Exactly solvable pieces for the spin-1/2 Heisenberg model on a bond-depleted simple cubic lattice, J = (1, 1/2, 1, −1/2)

Spins 1/2 sit on an infinite simple cubic lattice with 1/9 of its bonds removed. Its 3D cell has six sites (A1, A2, B1, B2, C1, C2), and B1(−1,0,0) is B1 shifted by (−1,0,0) cells. Each cell's 16 bonds form four symmetry classes:
class 1, J₁ = 1: A1–B1, A1–B1(−1,0,0), A1–B1(0,1,0), A1–B1(−1,1,0), A2–B2, A2–B2(1,0,0), A2–B2(0,−1,0), A2–B2(1,−1,0) (making sheets)
class 2, J₂ = 1/2: C1–C2, C1–C2(−1,0,0), C1–C2(0,1,0), C1–C2(−1,1,0) (making sheets)
class 3, J₃ = 1: A1–B2, A2–B1 (making dimers)
class 4, J₄ = −1/2: A1–C1, A2–C2(0,0,1) (making dimers)
H = Σ J Sᵢ·Sⱼ counts each bond once, with ħ = 1. Bound the ground-state energy per site, e.

Decimal bounds are rounded outwards (lower ones down, upper ones up). Gaps and percentages come from the printed numbers.

Let cₖ be the mean of ⟨S·S⟩ over class k. The classes have 4/3, 2/3, 1/3 and 1/3 bonds per site, so e = (4/3)c₁ + (1/3)c₂ + (1/3)c₃ − (1/6)c₄. An operator inequality on a small piece, averaged over its symmetry copies, constrains c₁, c₂, c₃ and c₄ in any state. Minimizing e under such constraints gives a lower bound. A piece's sites are numbered as listed, and a sum of spins shares its letter with its quantum number.

Single bonds allow −3/4 ≤ c₁, c₂, c₃, c₄ ≤ 1/4, so e ≥ −37/24, with the optimum c = (−3/4, −3/4, −3/4, 1/4).

Stars.
(a) On the four-arm star {C1, C2, C2(−1,0,0), C2(0,1,0), C2(−1,1,0)}, K = S₂+S₃+S₄+S₅ and T = S₁+K give S₁·K = (1/2)T(T+1) − (1/2)K(K+1) − 3/8, with minimum −3/2 at (K, T) = (2, 3/2) (next −1 at (1, 1/2), then 0 at (0, 1/2)). Its four bonds of class 2 give 4c₂ ≥ −3/2, which the last optimum's −3 violates.
(b) On the five-arm star {A1, B1, B2, B1(−1,0,0), B1(0,1,0), B1(−1,1,0)}, K = S₂+…+S₆ and T = S₁+K give S₁·K = (1/2)T(T+1) − (1/2)K(K+1) − 3/8, with minimum −7/4 at (K, T) = (5/2, 2) (next −5/4 at (3/2, 1), then −3/4 at (1/2, 0)). Its bonds 1–2, 1–4, 1–5, 1–6 (class 1) and 1–3 (class 3) give 4c₁ + c₃ ≥ −7/4, which the last optimum's −15/4 violates.
By c₄ ≤ 1/4, (a) and (b), e = (1/6)(−c₄) + (1/12)(4c₂) + (1/3)(4c₁ + c₃) ≥ −1/24 − 1/8 − 7/12 = −3/4, now at c = (−1/4, −3/8, −3/4, 1/4).

Complete multipartite pieces.
(c) On the square {A1, A2, B1, B2} (opposite corners first), K = S₁+S₂, L = S₃+S₄ and T = K+L give K·L = (1/2)T(T+1) − (1/2)L(L+1) − (1/2)K(K+1), with minimum −2 at (K, L, T) = (1, 1, 0) (next −1 at (1, 1, 1)). Its bonds 1–3, 2–4 (class 1) and 1–4, 2–3 (class 3) give 2c₁ + 2c₃ ≥ −2, which the last optimum's −2 just meets.
They gain nothing, as c = (−1/4, −3/8, −3/4, 1/4) still satisfies all 3 inequalities kept for these pieces. The others are 4c₁ ≥ −2, from equal weights on the square {A1, A1(1,0,0), B1, B1(0,1,0)} (opposite corners first); and 4c₂ ≥ −2, from equal weights on the square {C1, C1(1,0,0), C2, C2(0,1,0)} (opposite corners first).

Trial states give upper bounds.
Put B1, B2 and C2 down and A1, A2 and C1 up, reversing with each step along the third axis. Then 8 of 8, 4 of 4, 2 of 2 and 0 of 2 bonds are antiparallel, so c = (−1/4, −1/4, −1/4, 1/4) and e ≤ −13/24 < −0.5416.
On each antiparallel bond, with i up and j down, now apply exp(−2iθ SˣᵢSʸⱼ), and write s = sin θ, u = cos θ. These gates commute, and a partner of spin S shortens a site's mean spin by u^(2S). Summing 2S over a site's partners gives m = 5 (A1, A2, B1, B2) and 4 (C1, C2). With g = uᵐ⁻¹, a gated bond's ⟨S·S⟩ is multiplied by gᵢgⱼ + s(gᵢ + gⱼ), and any other's by u^(2S) for each partner that its ends don't share:
  c₁ = −(1/4)u⁸ − (1/2)su⁴
  c₂ = −(1/4)u⁶ − (1/2)su³
  c₃ = −(1/4)u⁸ − (1/2)su⁴
  c₄ = (1/4)u⁹
At s = 0.21, c ≈ (−0.3047, −0.3165, −0.3047, 0.2041) and e ≤ −0.6473.

Each row keeps the pieces above it, except in the last column. Gaps run from the exact fractions above to the −0.6473 of the gated state, relative to its magnitude.
pieces added | inequalities kept for these pieces (the strongest for each left side) | e ≥ | gap | e ≥ from these and single bonds
single bonds | 8 | −1.5417 | 138% | −1.5417
stars | 18 | −0.7500 | 16% | −0.7500
complete multipartite pieces | 3 | −0.7500 | 16% | −1.0417
The last column also rests on:
  for complete multipartite pieces, e = (1/6)(−c₄) + (1/6)(2c₁ + 2c₃) + (1/4)(4c₁) + (1/12)(4c₂) ≥ −1/24 − 1/3 − 1/2 − 1/6 = −25/24
Of the inequalities kept in all rows together, 16 aren't printed above, as no bound in the table needs them.

So −0.7500 ≤ e ≤ −0.6473. The gated state leaves slack 0.0459 in c₄ ≤ 1/4, 0.2340 in (a) and 0.2265 in (b). Multiplied by 1/6, 1/12 and 1/3, that is 7%, 19% and 74% of the gap of 0.1027. With e ≤ −0.6473, single bonds and the lettered inequalities force −0.500 ≤ c₁ ≤ −0.172; −0.375 ≤ c₂ ≤ −0.066; c₄ ≥ −0.367.

Varying J₃ alone also uses:
  4c₁ ≥ −3/2, from equal weights on the four-arm star {A1, B1, B1(−1,0,0), B1(0,1,0), B1(−1,1,0)}
The bound is then a broken line:
J₃ | optimal c | e ≥
0 to 1 | (−3/8, −3/8, −1/4, 1/4) | −2/3 − (1/12)J₃
1 to 2 | (−1/4, −3/8, −3/4, 1/4) | −1/2 − (1/4)J₃